Certified bond orders and spin correlations of a ring of 9 sites in the Hubbard model

The nine sites have one orbital each, and the nine bonds are 1–2–…–9 and 1–9. The Hamiltonian is H = −t Σ hᵢⱼ + U Σ nᵢ↑nᵢ↓, where hᵢⱼ = Σσ (c†ᵢσ cⱼσ + h.c.) hops along a bond. Here t = −1 and U = 4, so energies are in units of |t|.

Consider the lowest state of this finite lattice model with five electrons and total spin S = Sᶻ = 1/2, or the equal mixture if there are several. We bound its expectation values of four local operators X, such as h₁₂, n₁↑n₁↓ and S₁·S₂. A bond's order is ⟨hᵢⱼ⟩/2.

Bounds are rounded outwards (lower ones down, upper ones up, after a tiny safety margin that can shift even round values). Ratios and percentages come from the printed numbers.

The one-electron levels are −1.879 (twice), −1 (twice), 0.347 (twice), 1.532 (twice) and 2, so five free electrons leave an open shell, with one in the two orbitals at −1. A Lanczos vector of spin 1/2 over 3024 determinants shows that the lowest doublet has ⟨H⟩ ≤ −6.9617, against −6.1562 for the best determinant found, a correlation energy of 0.8055. So that doublet's ⟨X⟩ lies between the least and greatest values over all moments that obey its ceiling on ⟨H⟩, make ⟨A†B⟩ a positive semidefinite matrix, and have ⟨A†Z⟩ = 0 for Z = Σnᵢ − 5 and the total Sᶻ − 1/2 and S⁺. They are also invariant under the 18 permutations of the sites that preserve H. A and B run over 1, cᵢσ, nᵢ, nᵢ↑nᵢ↓, cᵢ↑cᵢ↓ and the spins Sᵢ and the families below, together with adjoints, spin-rotated images and i ↔ j.

level | added | moments | ⟨H⟩ ≥ | room under the ceiling | room/correlation energy | seconds for all X
1 | nᵢ↓cᵢ↑ on the 9 sites | 59 | −7.8640 | 0.9023 | 112% | 0.5
2 | Sᶻᵢcⱼ↑ + S⁻ᵢcⱼ↓ on the 9 bonds; Sᶻᵢcₖ↑ + S⁻ᵢcₖ↓ on the 9 pairs i, k two bonds apart | 197 | −7.3051 | 0.3434 | 43% | 2.5
3 | c†c and cc on all 36 pairs (the D, Q and G conditions); nᵢcⱼ↑ on the 9 bonds; c†ⱼ↓cᵢ↑cᵢ↓ on the 9 bonds | 663 | −7.0949 | 0.1332 | 17% | 34
4 | stationarity conditions, ⟨[H, A†B]⟩ = 0, true of any eigenstate, for A and B of the form cᵢ↑ or nᵢ↓cᵢ↑ | 663 | −7.0905 | 0.1288 | 16% | 33

Each end of each interval on ⟨X⟩ has its own verified certificate.

X | level 1 | level 2 | level 3 | level 4 | symmetry-averaged trial state
h₁₂ | [−0.942, −0.773] | [−0.930, −0.782] | [−0.905, −0.802] | [−0.882, −0.830] | −0.865
n₁↑n₁↓ | [−0.001, 0.042] | [0.002, 0.040] | [0.0071, 0.0328] | [0.0143, 0.0270] | 0.0229
S₁·S₂ | [−0.34, 0.28] | [−0.153, −0.012] | [−0.115, −0.055] | [−0.111, −0.057] | −0.095
S₁·S₃ | [−0.34, 0.28] | [−0.164, 0.029] | [−0.103, −0.018] | [−0.099, −0.021] | −0.057

Stationarity narrows the intervals by 8% for S₁·S₃ up to 51% for n₁↑n₁↓.

A worse trial state raises the ceiling. At level 3 the interval for h₁₂ then grows like this:

ceiling raised by | room | interval | width/√room
0 | 0.1332 | [−0.905, −0.802] | 0.28
0.1 | 0.2332 | [−0.917, −0.781] | 0.28
0.4 | 0.5332 | [−0.935, −0.733] | 0.28
2 | 2.1332 | [−0.947, −0.551] | 0.27

From the first row to the third, the width goes as the room to the power 0.49, near the ½ expected if the least energy at fixed ⟨X⟩ is quadratic in ⟨X⟩.